Whole electrons as constraints: SnH₃⁻ as the Sn–H1 bond stretches, (8e, 7o)

The model geometry is C3v, with these bond lengths in Å: each Sn–H 1.81. Angle: H1–Sn–H2 92°. From there Sn–H1 is set to r = 1.81, 3.6, 4.5 and 5.8 Å, the pieces moving rigidly. At each point H is the Coulomb Hamiltonian of 8 electrons in the 7 active orbitals of a ¹A′ CASSCF/def2-SVP (core potential on Sn) solution, with 9 inner orbitals (6 a′, 3 a″) kept full. This finite model is defined by its integrals in double precision, and its lower bounds say nothing about the continuum.

The active orbitals are rotated to diagonalize their Löwdin population on one side of the bond, A (Sn, H2 and H3), assigned to A if that exceeds ½, and made natural within each side. At 5.8 Å, A has orbitals 1, 2, 3, 4, 5 and 6 of these (Cs labels):
1 (a′): on Sn; Sn 5s 83%, Sn 5p 9%
2 (a′): σ(Sn–H2, Sn–H3); Sn 5p 49%, H2/H3 1s 49%
3 (a″): σ(Sn–H2, Sn–H3); H2/H3 1s 62%, Sn 5p 37%
4 (a′): Sn 5p
5 (a″): σ*(Sn–H2, Sn–H3); Sn 5p 60%, H2/H3 1s 38%
6 (a′): σ*(Sn–H2, Sn–H3); H2/H3 1s 43%, Sn 5p 40%
7 (a′): H1 1s

E(r) is H's lowest singlet eigenvalue, in millihartree (mEh) from −215.111 hartree, and the stretching energy is E(5.8 Å) − E(1.81 Å). Do the density-matrix lower bounds share out fractions of an electron, and what does it buy to forbid that?

Energy bounds are rounded outwards (lower ones down, upper ones up). The gaps and percentages that follow come from the printed numbers.

⟨H⟩ is linear in the one- and two-electron density matrices (the moments), so its minimum under conditions that every state obeys is a lower bound, here certified in interval arithmetic. The minimizing moments are called the optimum. With annihilators a, occupations n = a†a and their total N, ⟨B†B⟩ ≥ 0 for any linear combination B of monomials aa (D), a†a† (Q) or a†a (G). For aaa (T1) or a†aa (T2), the three-electron terms cancel in ⟨B†B + BB†⟩ ≥ 0. The moments are spin-invariant, and obey the sum rules ⟨X(N − 8)⟩ = ⟨XS_z⟩ = 0 for X = 1 or a†a.

A count K, meaning a sum of occupations with integer coefficients, has integer eigenvalues, so ⟨(K − j)(K − j − 1)⟩ ≥ 0 for every whole j. This cut is linear in the moments. It says that if ⟨K⟩ has the fractional part f, then K's variance is at least f(1 − f), where G only asks for 0.

Full CI gives a numerically exact trial state Ψ, and a stretching energy of 93.536 mEh. Each lower bound below is followed by its gap to the trial energy, as a share of that. N_A counts the active electrons on A, and is listed by its mean and variance (rounded and uncertified).
r | E ≤ | N_A in Ψ | E ≥ by DQG | its N_A | E ≥ by DQG+T1+T2 | its N_A
1.81 Å | −0.292 | 6.886, 0.376 | −3.81 (3.8%) | 6.886, 0.372 | −0.312 (0.021%) | 6.886, 0.376
3.6 Å | 73.350 | 6.777, 0.189 | 69.17 (4.5%) | 6.776, 0.189 | 73.317 (0.035%) | 6.777, 0.189
4.5 Å | 88.736 | 6.921, 0.075 | 84.15 (4.9%) | 6.917, 0.079 | 88.699 (0.040%) | 6.921, 0.075
5.8 Å | 93.244 | 6.996, 0.005 | 89.00 (4.5%) | 6.994, 0.006 | 93.217 (0.029%) | 6.996, 0.005
At 5.8 Å neither optimum clearly breaks the cut for N_A, but other counts can still be too sharp.

At 5.8 Å, Ψ has the leading weights |2221001⟩ 0.959, |2111111⟩ 0.015, |2201201⟩ 0.0058, |2201021⟩ 0.0045 (digits are occupations), and the mean occupations 2.00, 1.97, 1.96, 1.00, 0.04, 0.04, 1.00. The DQG optimum has 1.99, 1.97, 1.96, 1.01, 0.04, 0.03, 1.01. A search over coefficients 0 and ±1 now adds, at first one at a time, cuts that are violated by over 0.001 (n with no arrow counts both spins). Each line describes the optimum under the cuts above it, only the first few are shown, and a sum marked ≈ was taken before rounding. From DQG, each line's cut is the best of up to six tried.

From DQG, where E ≥ 89.00:
K = n₁↑ + n₄↑ + n₇↑ − n₁↓ − n₄↓ has the mean 0.5032 and the variance 0.2453, below 0.5032×0.4968 = 0.2500 (in Ψ, 0.5022 and 0.2534). Imposing ⟨K(K − 1)⟩ ≥ 0 gives E ≥ 89.06, with 1.4% of the gap closed.
K = n₅↑ + n₆↑ + n₇↑ − n₅↓ − n₆↓ has the mean 0.5034 and the variance 0.2437, below 0.5034×0.4966 = 0.2500 (in Ψ, 0.5022 and 0.2514). Imposing ⟨K(K − 1)⟩ ≥ 0 gives E ≥ 89.09, with 2.1% of the gap closed so far.
K = n₂↑ + n₃↑ + n₇↑ − n₂↓ − n₃↓ has the mean 0.5036 and the variance 0.2463, below 0.5036×0.4964 = 0.2500 (in Ψ, 0.5022 and 0.2514). Imposing ⟨K(K − 1)⟩ ≥ 0 gives E ≥ 89.16, with 3.8% of the gap closed so far.
K = n₄ + n₇ has the mean 2.0148 and the variance 0.0105, below 0.0148×0.9852 = 0.0146 (in Ψ, 2.0001 and 0.0002). Imposing ⟨(K − 2)(K − 3)⟩ ≥ 0 gives E ≥ 89.20, with 4.7% of the gap closed so far.
K = n₅↑ + n₆↑ − n₆↓ has the mean 0.0205 and the variance 0.0184, below 0.0205×0.9795 = 0.0201 (in Ψ, 0.0183 and 0.0199). Imposing ⟨K(K − 1)⟩ ≥ 0 gives E ≥ 89.23, with 5.4% of the gap closed so far.

At 3.6 Å, the orbitals are 1 [on Sn, a′], 2 [σ(Sn–H2, Sn–H3), a′], 3 [σ(Sn–H2, Sn–H3), a″], 4 [Sn 5p, a′], 5 [σ*(Sn–H2, Sn–H3), a″], 6 [σ*(Sn–H2, Sn–H3), a′] and 7 [H1 1s, a′], with the first 6 on A. Ψ has the leading weights |2221001⟩ 0.733, |2220002⟩ 0.222, |2111111⟩ 0.011, |2222000⟩ 0.0077, and the mean occupations 1.99, 1.97, 1.96, 0.78, 0.04, 0.03, 1.22. The DQG optimum has 1.99, 1.97, 1.96, 0.79, 0.04, 0.03, 1.22.

From DQG, where E ≥ 69.17:
K = n₅↑ + n₆↑ − n₆↓ has the mean 0.0204 and the variance 0.0181, below 0.0204×0.9796 = 0.0200 (in Ψ, 0.0180 and 0.0188). Imposing ⟨K(K − 1)⟩ ≥ 0 gives E ≥ 69.21, with 1.0% of the gap closed.
K = n₁↑ + n₂↑ + n₃↑ + n₅↓ + n₆↓ has the mean 2.9933 and the variance 0.0049, below 0.9933×0.0067 = 0.0067 (in Ψ, 2.9985 and 0.0025). Imposing ⟨(K − 2)(K − 3)⟩ ≥ 0 gives E ≥ 69.25, with 1.9% of the gap closed so far.

The lower bounds after up to 8 such cuts each, with the share of each gap that the cut for N_A alone closes, and that all of them close (– if the search found none violated by over 0.001 at the start, or there was no gap):
r | DQG and cuts | N_A alone | all cuts | DQG+T1+T2 and cuts | N_A alone | all cuts
1.81 Å | −3.77 (3.7%) | – | 1.1% | −0.312 (0.021%) | – | –
3.6 Å | 69.25 (4.4%) | – | 1.9% | 73.317 (0.035%) | – | –
4.5 Å | 84.29 (4.8%) | – | 3.1% | 88.699 (0.040%) | – | –
5.8 Å | 89.23 (4.3%) | – | 5.4% | 93.217 (0.029%) | – | –

At 5.8 Å, DQG with cuts (11 s, the whole search included) is still looser than DQG+T1+T2 without (4.0 s). In this orbital space the stretching energy is at least 89.00 − (−0.292) = 89.292 mEh by DQG, and at least 93.217 − (−0.292) = 93.509 by DQG+T1+T2.